A two-dimensional donor with Rashba and Dresselhaus couplings, in a Zeeman field

In effective atomic units, H = ½p² + 2σ_xp_y − σ_yp_x − 0.25σ_z − 1/r, with Pauli matrices σ. The Rashba and Dresselhaus constants are 1.5 and 0.5, with x along [110]. Enclose E, the lowest level with J_z = L_z + σ_z/2 ≡ 1/2 mod 2, in the 2D continuum.

Bounds, including intermediate ones, are rounded outwards (lower ones down, upper ones up). Gaps and percentages come from the printed numbers.

Without the attraction, H₀ has the lowest band ½p² − √((2p_y)² + p_x² + 0.25²). At its minimum the spin makes an angle with the field whose cosine is 0.0625, and the energy is E₀ = −2²/2 − 0.25²/8 = −257/128.

Absorbing the coupling into a matrix gauge field costs at most (1 + 4)/2, so the diamagnetic inequality gives E ≥ −2 − 2.5 − 0.25 = −4.75. Giving 0.25p² to the attraction puts its lowest level in this sector, n = 1/2, at −2/0.5. Then the band of H₀ − 0.25p² starts at −2²/1 − 0.5·0.25²/8 ≥ −4.004. Together, E ≥ −8.004. From above, the trial function e^(−λr) with n, m, spin = 1/2, 0, ↑ has ⟨H⟩ = 0.5λ² − 2λ − 0.25, and λ = 2 gives E ≤ −2.25.

To prove E ≥ ε, show that H − ε has no negative eigenvalue. For a share t of the kinetic energy, write H − ε = [t(p² + λ²)/2 − 1/r] + W. The bracket is diagonal in the Sturmians, which are Coulomb functions with the common exponent λ and ⟨1/r⟩ = 1. Its entries are tλn − 1, with n = radial nodes + |m| + ½, so only the first few are negative. If W ≥ 0, then W ≥ WP(PWP)⁻¹PW for any projector P (Aronszajn), and with P on a few Sturmians that leaves a finite matrix. For one function φ, with w = ⟨s, Wφ⟩ on each Sturmian s, the determinant changes sign, so that one negative eigenvalue is lifted, if ⟨φ, Wφ⟩ + Σw²/(tλn − 1) < 0. Sturmians left out of a table have w = 0.

Take t = 0.35, λ = 3.5 and ε = −5.4. Then the band of H₀ − 0.175p² starts at −2²/1.3 − 0.65·0.25²/8 ≥ −3.08201. That is at least ε + tλ²/2 = −3.25625, so W ≥ 0. For the single Sturmian φ with n, m, spin = 1/2, 0, ↑,
  Wφ = [1.1375/r − 0.725 + 2σ_xp_y − σ_yp_x − 0.25σ_z]φ.
The table has each operator's element between s and φ at λ = 1. By scaling, w is their sum with the weights −0.725/3.5 ≈ −0.20714, 2, −1 and −0.25/3.5 ≈ −0.071429, plus 1.1375 for s = φ.
s (n, m, spin) | overlap | σ_xp_y | σ_yp_x | σ_z | w | tλn − 1 | w²/(tλn − 1)
1/2, 0, ↑ | 1/2 | 0 | 0 | 1/2 | 0.9982 | −0.3875 | −2.571
3/2, 0, ↑ | −1/2 | 0 | 0 | −1/2 | 0.1393 | 0.8375 | 0.02317
3/2, 1, ↓ | 0 | √2/4 | −√2/4 | 0 | 1.061 | 0.8375 | 1.344
3/2, −1, ↓ | 0 | −√2/4 | −√2/4 | 0 | −0.3536 | 0.8375 | 0.1493
The last column and ⟨φ, Wφ⟩ = 0.9982 add up to −0.056 < 0. That lifts the bracket's only negative entry, so E ≥ −5.4.

A mixture φ = Σ c·s does better, at t = 0.33, λ = 3 and ε = −4.52. Then the band of H₀ − 0.165p² starts at −2²/1.34 − 0.67·0.25²/8 ≥ −2.99031. That covers ε + tλ²/2 = −3.035. With ⟨X⟩ for ⟨s, Xφ⟩ at λ = 3,
  w = ⟨s, Wφ⟩ = 2.01·n·c + 0.02⟨1⟩ + 2⟨σ_xp_y⟩ − ⟨σ_yp_x⟩ − 0.25⟨σ_z⟩.
s (n, m, spin) | c | ⟨1⟩ | ⟨σ_xp_y⟩ | ⟨σ_yp_x⟩ | ⟨σ_z⟩ | w | tλn − 1 | w²/(tλn − 1)
1/2, 0, ↑ | 15 | 2.500 | −1.768 | 1.061 | 2.500 | 9.903 | −0.505 | −194.2
3/2, 0, ↑ | 0 | −2.500 | 0 | 0 | −2.500 | 0.5750 | 0.485 | 0.68
3/2, 1, ↓ | −4 | −2.000 | 5.303 | −5.303 | 2.000 | 3.309 | 0.485 | 22.58
3/2, −1, ↓ | 1 | 0.5000 | −5.303 | −5.303 | −0.5000 | −2.153 | 0.485 | 9.558
5/2, 0, ↑ | 0 | 0 | 1.768 | −1.061 | 0 | 4.597 | 1.475 | 14.33
5/2, 1, ↓ | 0 | 1.1547 | 0 | 0 | −1.1547 | 0.3118 | 1.475 | 0.066
5/2, −1, ↓ | 0 | −0.2887 | 0 | 0 | 0.2887 | −0.07795 | 1.475 | 0.0041
5/2, 2, ↑ | 0 | 0 | −3.464 | −3.464 | 0 | −3.464 | 1.475 | 8.135
5/2, −2, ↑ | 0 | 0 | −0.8660 | 0.8660 | 0 | −2.598 | 1.475 | 4.576
Here Σ cw = 133.2 and the last column sums to −134.3. Their total is negative, so E ≥ −4.52.

Now P takes all Sturmians with n ≤ N. The upper bound is Rayleigh–Ritz's in the same shells, with its own λ, and both are checked in interval arithmetic.
N | functions | λ | t | lower | upper | gap/binding | seconds, given λ
1/2 | 1 | 3.5 | 0.35 | −5.4 | −2.2 | 1.4 | 0.009
3/2 | 4 | 3 | 0.33 | −4.50 | −4.00 | 0.22 | 0.009
5/2 | 9 | 3 | 0.31 | −4.344 | −4.237 | 0.047 | 0.009
9/2 | 25 | 3 | 0.31 | −4.3032 | −4.2999 | 0.0014 | 0.01
13/2 | 49 | 3 | 0.31 | −4.302046 | −4.301954 | 4.0e-5 | 0.01
19/2 | 100 | 3 | 0.31 | −4.30201568 | −4.30201531 | 1.6e-7 | 0.02
The binding energy obeys 2.29420281 ≤ E₀ − E ≤ 2.29420318, and relative gaps use its lower end. The earlier lower bounds fall short of the best upper one by 20% (diamagnetic inequality), 161% (shared kinetic energy), 48% (one-function projection) and 9.5% (mixture).

Perturbation theory from −2 adds −0.25 at first order, and −2.5 (|m| = 1) at second order. Its total, −4.750, is below the best lower bound by 20% of the binding energy.

Keeping only the lowest angular momenta, at N = 13/2 and the same λ, with t searched afresh:
max abs(m) | its weight in ψ at N = 19/2 (uncertified) | lower | upper
0 | 0.6711 | −5.28 | −2.2
1 | 0.2843 | −4.44 | −4.12
2 | 0.0373 | −4.325 | −4.268
3 | 0.0064 | −4.3046 | −4.2982
4 | 7.5e-4 | −4.30240 | −4.30130

The best Ritz function's moments (uncertified), with the first trial's in brackets, are ⟨1/r⟩ ≈ 4.36 (4.00), ⟨r⟩ ≈ 0.448 (0.500), ⟨σ_xp_y⟩ ≈ −1.80 (0), ⟨σ_yp_x⟩ ≈ 0.445 (0) and ⟨σ_z⟩ ≈ 0.418 (1.00).

Varying the Zeeman field:
Zeeman field | E₀ | binding at least | at most
0 | −2 | 2.2044 | 2.2045
0.125 | −1025/512 | 2.2494 | 2.2495
0.25 | −257/128 | 2.2942 | 2.2943
0.5 | −65/32 | 2.3819 | 2.3820
1 | −2.125 | 2.5474 | 2.5475

The sector's lowest level of H + gσ_z is concave in g, and its slope is the mean ⟨σ_z⟩. So the chords between lower bounds at ±g and E ≤ −4.30201531 enclose that mean.
g | lower at g | lower at −g | mean ≥ | ≤
0.07 | −4.27326820 | −4.33183117 | 0.410 | 0.426
0.007 | −4.29909250 | −4.30494955 | 0.4175 | 0.4192
0.0008 | −4.30168106 | −4.30235044 | 0.4178 | 0.4190